Orientation of ClNC in 20 kV/cm and 150 GW/cm²

Treat ClNC as a rigid linear rotor with B = 6.415 GHz. A static field of 20 kV/cm acts on its dipole of 2.58 D, and a nonresonant laser of 150 GW/cm², polarized along that field, acts on its polarizability anisotropy of 3.8 Å³ (B3LYP/def2-TZVPPD). The coupling is 0.5034 GHz per D·kV/cm and 0.3163 GHz per Å³·GW/cm². In units of B, rounded, with constants dropped and nuclear spin ignored,

H = J² − 4.05 cos θ − 28.1 cos²θ,

where θ is the angle between axis and field. The angular momentum J has projection M = 3 on the field. Bound the lowest energy E in this sector, and its ⟨cos θ⟩. All claims are about this model, not about experiment.

Bounds, including derived ones and the tabulated min U and max U, are rounded outwards (lower ones down, upper ones up). Slacks come from the printed numbers.

Put c = cos θ and write the state's θ dependence as (1 − c²)^(3/2)f(c). Then H takes f to −(1 − c²)f″ + 8cf′ + (12 − 4.05c − 28.1c²)f. Dropping the derivatives gives E ≥ −20.15, from c = 1. The field-free state f = 1 has ⟨c⟩ = 0 and ⟨c²⟩ = 1/9, so E ≤ 8.878.

For f = exp(∫W dc) the local energy is

U = 12 − 4.05c − 28.1c² + 8cW − (1 − c²)(W′ + W²),

and Barta's inequalities put E between its least and greatest values on [−1, 1]. The least is concave in W, so finding a good polynomial W is a convex problem.

W = 0.5 gives U = 11.75 − 0.05c − 27.85c², with minima −16.1 at c = −1 and −16.1 at c = 1.

W = 0.9 + 3.24c gives U = 7.95 − 2.682c − 8.6276c² + 5.832c³ + 10.4976c⁴, with minima 5.879 at c = −0.82 and 5.796 at c = 0.55.

W = 1.114 + 3.71c − 1.48c² gives U ≈ 7.049 − 0.4439c − 3.9357c² + 4.4475c³ + 8.2763c⁴ − 10.9816c⁵ + 2.1904c⁶, with minima 6.605 at c = −0.46, 6.607 at c = 0.49 and 6.602 at c = 1.

In the table, Ritz's upper bound uses a polynomial f of one degree more than W. Degree 25 gives E ≤ 6.78999728, which is 2.09 below the field-free state's energy. Slack is the distance from min U up to that bound, relative to 2.09. The moments are those of the dual optimum, an uncertified distribution on the lowest points of U.

degree of W | min U | slack | max U | Ritz | ⟨c⟩ | ⟨c²⟩ | time
0 | −17 | 1140% | 11.8 | 8.5 | 0.000 | 1.000 | 20 ms
1 | 5.79 | 48% | 13.0 | 7.13 | 0.418 | 0.327 | 50 ms
2 | 6.60 | 9.1% | 21 | 6.91 | 0.312 | 0.281 | 70 ms
3 | 6.60 | 9.1% | 22 | 6.803 | 0.304 | 0.281 | 70 ms
5 | 6.759 | 1.5% | 7.79 | 6.79014 | 0.356 | 0.268 | 100 ms
7 | 6.7882 | 0.086% | 9.5 | 6.78999782 | 0.369 | 0.265 | 200 ms
10 | 6.78954 | 0.022% | 6.877 | 6.78999728 | 0.370 | 0.265 | 300 ms

The state of degree 25 has ⟨c⟩ = 0.370 and ⟨c²⟩ = 0.265. Altogether 6.78954 ≤ E ≤ 6.78999728, or about 43.56 GHz for ClNC. Ritz's bound is at least as close as Barta's in every row. The constant W = 4.05/8 would make U flat, and the bound exact, if the cos²θ coupling were W² ≈ 0.256 in place of 28.1.

E is concave in the coupling x = 4.05 of cos θ, with slope −⟨cos θ⟩. Lower bounds on either side (each from its own W), with the Ritz bound at x (rounded up), therefore enclose the slope. W of degree 0 gives E ≥ −17 at x = −25.95 and E ≥ −17 at 34.05, so (−17 − 7)/30 ≤ ⟨cos θ⟩ ≤ (7 + 17)/30, or −0.8 ≤ ⟨cos θ⟩ ≤ 0.8. W of degree 1 gives E ≥ 4.9 at x = −5.95 and E ≥ 0.8 at 14.05, so (4.9 − 6.8)/10 ≤ ⟨cos θ⟩ ≤ (6.8 − 0.8)/10, or −0.19 ≤ ⟨cos θ⟩ ≤ 0.60. W of degree 10 gives E ≥ 6.8263 at x = 3.95 and E ≥ 6.7522 at 4.15, so (6.8263 − 6.79)/0.1 ≤ ⟨cos θ⟩ ≤ (6.79 − 6.7522)/0.1, or 0.363 ≤ ⟨cos θ⟩ ≤ 0.378. The mean dipole of ClNC along the field is between 0.936 and 0.976 D.

Gaps and ratios use the printed bounds unless stated. Intermediate decimals and uncertified values are each rounded from full precision. The final lower bound is the table's at degree 10.